Bazley's bounds for two electrons on a 4-sphere

Two electrons on the surface of a 4-sphere in ℝ⁵ have H = −½(∇₁² + ∇₂²) + V, with V = 2/r along the chord r, for unit radius. For a radius of 2 bohr the energy is E/4 hartree. E is the third level of symmetry ³Dᵉ, whose states are functions of r times x₁y₁ − x₂y₂.

Bounds are rounded outwards (lower ones down, upper ones up). Gaps and other percentages come from the printed numbers.

Write the state as f(r) times the free state with orbital momenta 0 and 2. On f, H = 5 + K + V, and means ⟨…⟩ have the weight r⁵(4 − r²)² on [0, 2]. Here Krᵏ = ¼k(k + 10) rᵏ − k(k + 4) rᵏ⁻², so Kr² = −12 + 6r² and Kr⁴ = −32r² + 14r⁴. ⟨Krᵏ⟩ = 0 and ⟨r⟩ = 320/231 give ⟨r²⟩ = 2, ⟨r³⟩ = 1280/429, ⟨r⁴⟩ = 32/7, ⟨r⁵⟩ = 1024/143, ⟨r⁶⟩ = 80/7, ⟨r⁷⟩ = 4096/221, ⟨r⁸⟩ = 640/21 and ⟨r⁹⟩ = 16384/323.

K has eigenfunctions f₀ = 1, f₁ = 1 − (1/2)r² and f₂ = 1 − (7/6)r² + (7/24)r⁴, at 0, 6 and 14, and ⟨f₁²⟩ = ⟨1 − r² + (1/4)r⁴⟩ = 1 − 2 + 8/7 = 1/7 and ⟨f₂²⟩ = ⟨1 − (7/3)r² + (35/18)r⁴ − (49/72)r⁶ + (49/576)r⁸⟩ = 1 − 14/3 + 80/9 − 70/9 + 70/27 = 1/27. If P projects on the first n, Schwarz's inequality gives Bazley's V ≥ P(PV⁻¹P)⁻¹P. K plus this smaller operator is an n × n matrix with all other levels untouched, so its levels are lower bounds. V⁻¹ = r/2 needs
⟨f₀|r|f₀⟩ = ⟨r⟩ = 320/231
⟨f₀|r|f₁⟩ = ⟨r − (1/2)r³⟩ = 320/231 − 640/429 = −320/3003
⟨f₁|r|f₁⟩ = ⟨r − r³ + (1/4)r⁵⟩ = 320/231 − 1280/429 + 256/143 = 192/1001
⟨f₀|r|f₂⟩ = ⟨r − (7/6)r³ + (7/24)r⁵⟩ = 320/231 − 4480/1287 + 896/429 = −64/9009
⟨f₁|r|f₂⟩ = ⟨r − (5/3)r³ + (7/8)r⁵ − (7/48)r⁷⟩ = 320/231 − 6400/1287 + 896/143 − 1792/663 = −3776/153153
⟨f₂|r|f₂⟩ = ⟨r − (7/3)r³ + (35/18)r⁵ − (49/72)r⁷ + (49/576)r⁹⟩ = 320/231 − 8960/1287 + 17920/1287 − 25088/1989 + 12544/2907 = 142400/2909907.
Normalized, V⁻¹ ≈ [[0.6926, −0.1410, −0.01846], [−0.1410, 0.6713, −0.1695], [−0.01846, −0.1695, 0.6606]], which is inverted before rounding.
For n = 3, inverting and adding K gives [[1.519, 0.353, 0.133], [0.353, 7.675, 0.439], [0.133, 0.439, 15.630]], with third eigenvalue 15.656 < 24, so E − 5 ≥ 15.655.

Rayleigh–Ritz in the same functions gives upper bounds. Here are the bounds on E − 5, with gaps relative to V's shift of this level, about 1.85.
n | lower | upper | gap
3 | 15.655 | 15.902 | 13%
4 | 15.796 | 15.855 | 3.2%
8 | 15.8454 | 15.8483 | 0.16%
16 | 15.84803 | 15.84817 | 0.0076%
32 | 15.8481603 | 15.8481659 | 0.00030%
The last step divides the gap by 0.0076/0.00030 ≈ 25 ≈ 2^4.6, and 97% of the rest is the lower bound's, measured from the middle of the final enclosure. Even functions miss the cusp f′(0)/f(0) = 2/5. Inner projections and Rayleigh–Ritz on 8 powers of r, odd ones included (30 ms), give 15.84816575540 ≤ E − 5 ≤ 15.84816575554. Altogether 20.84816575540 ≤ E ≤ 20.84816575554.